Delsarte–Yudin and Cohn–Woo three-point bounds for 37 particles on the sphere S⁸ with the Riesz repulsion 1/r¹²

N = 37 classical particles lie on the unit sphere in ℝ⁹, and r is the chord between two. The energy E sums 1/r¹² over all 666 pairs, and E₀ is its minimum.

Bounds are rounded outwards (lower ones down, upper ones up). The percentages that pairs and triples leave or close come from the printed bounds.

With t = x·y = 1 − r²/2, a pair has f(t) = 1/(2 − 2t)⁶. The zonal polynomials of S⁸ are P₁ = t, P₂ = (9t² − 1)/8, P₃ = (11t³ − 3t)/8, P₄ = (143t⁴ − 66t² + 3)/80, … By the addition theorem, each structure factor S_k = 1 + (2/37) Σ_pairs P_k(t) is a sum of squares. For h = Σ c_k P_k,
E = 684.5 c₀ − 18.5 h(1) + Σ_pairs (f − h) + 18.5 Σ_(k≥1) c_k S_k,
so E₀ ≥ 684.5 c₀ − 18.5 h(1) if h ≤ f and c₁, c₂, … ≥ 0.

Where should h touch f? The uniform moments are ⟨t^j⟩ = 0, 1/9, 0, 1/33, … If S₁ to S_m vanished, a particle's 36 partners would have Σ t^j = 37⟨t^j⟩ − 1 = −1, 28/9, −1, 4/33, … up to j = m. Rule m, the Gauss or Radau quadrature for these sums, puts w partners at each root t of a polynomial. As f's derivatives are nonnegative, its Hermite interpolant there is an h ≤ f. Each has c_k ≥ 0, and proves E₀ ≥ 18.5 Σ w f. The last column is the rule's own 1 + Σ w P_(m+1)(t), which no real configuration can make negative. All entries are calculated from the unrounded t and w.
m | polynomial | t (w) | f(t) | lower bound | S_(m+1)
1 | 36t + 1 | −1/36 (36) | 0.01326 | 8.8 | −3.5
2 | (t + 1)(315t − 19) | −1 (2.99), 0.060 (33.01) | 0.0002441, 0.02270 | 13.8 | −2.7
3 | 243t² + 72t − 19 | −0.465 (11.15), 0.168 (24.85) | 0.001583, 0.04721 | 22.02 | 0.75
At m = 4 the rule needs w = −1.7 at t = −1. Rule 3 has S₅ = 1.9, S₆ = 1.1, S₇ = 0.53, S₈ = 1.0, S₉ = 1.2, and nothing negative up to k = 16, so by duality those degrees add nothing.

For an explicit h of degree 3, round the nodes to −0.45, −0.45, 0.15, 0.15 (doubled where h is tangent). Calculated unrounded and shown to 5 decimals, f's divided differences are
order 0: 0.00168, 0.00168, 0.04143, 0.04143
order 1: 0.00696, 0.06625, 0.29244
order 2: 0.09882, 0.37699
order 3: 0.46362
h = 0.00168 + 0.00696(t + 0.45) + 0.09882(t + 0.45)² + 0.46362(t + 0.45)²(t − 0.15)
= 0.01074 + 0.12719t + 0.44653t² + 0.46362t³
= 0.06035 + 0.25363 P₁ + 0.39692 P₂ + 0.33718 P₃.
Here f − h = (t + 0.45)²(t − 0.15)² f⁽⁴⁾(ξ)/24 ≥ 0, h(1) = 1.04808 and E₀ ≥ 21.9.

Could real particles follow rule 3? Call its shells A, B. The polynomials ℓ_a = Σ ℓ_ak P_k that are 1 on shell a and 0 on the others are 0.2659 − 1.5801 P₁, 0.7341 + 1.5801 P₁. Sums of their products would be uniform averages, so a pair in shell c, at t, would carry 37 Σ ℓ_ak ℓ_bk P_k(t)/n_k − ℓ_a(1)δ_bc − ℓ_b(1)δ_ac triangles with the other sides a and b, where n_k = 1, 9 counts harmonics. The table uses the unrounded t and ℓ.
ab on c | Gram determinant | count
AA on A | 0.152 | 0.476
AB on A | 0.613 | 9.677
BB on A | 0.701 | 15.17
AA on B | 0.613 | 4.344
AB on B | 0.701 | 6.809
BB on B | 0.925 | 17.038
The counts aren't all integers. About one particle, each of its B partners would see others at azimuthal cosines −0.507 (×6.809), 0.144 (×17.038), so (from the unrounded values) their structure factors on S⁷ would start 0, 0, 0.23, 1, 1.75, 0.91.

For three distinct particles x, y, z let u = x·y, v = x·z, p = y·z − uv and q = (1 − u²)(1 − v²). The zonal polynomials of the azimuths about x become Q₀ = 1, Q₁ = p, Q₂ = (8p² − q)/7, Q₃ = (10p³ − 3pq)/7, Q₄ = (40p⁴ − 20p²q + q²)/21, Q₅ = (56p⁵ − 40p³q + 5pq²)/21, … Averaged over triples, M_k[i, j] = 35⟨u^i v^j Q_k⟩ + ⟨u^(i+j) (1 − u²)^k⟩ is positive semidefinite, by the same addition theorem, and the Gram determinant requires q ≥ p². A semidefinite program adds this up to total degree D, and interval arithmetic verifies its bound.
D | moments | nearest shells t (w) with w > 0.06, uncertified | lower bound | seconds
6 | 22 | −0.46 (11.2), 0.17 (24.8) | no gain | 0.2
8 | 40 | −0.46 (11.2), 0.17 (24.8) | no gain | 0.4
10 | 66 | −0.46 (11.2), 0.17 (24.8) | no gain | 0.8
12 | 101 | −0.46 (11.2), 0.17 (24.8) | no gain | 3.9

The best of 1000 numerical descents has, numerically, 12 kinds of site, with t from −0.626 to 0.304. Its verified energy gives 22.02 ≤ E₀ ≤ 23.93. Pairs alone leave 8.0% of the upper bound. Triples close 0% of that at D = 6, 0% at D = 8, 0% at D = 10 and 0% at D = 12, leaving 8.0%.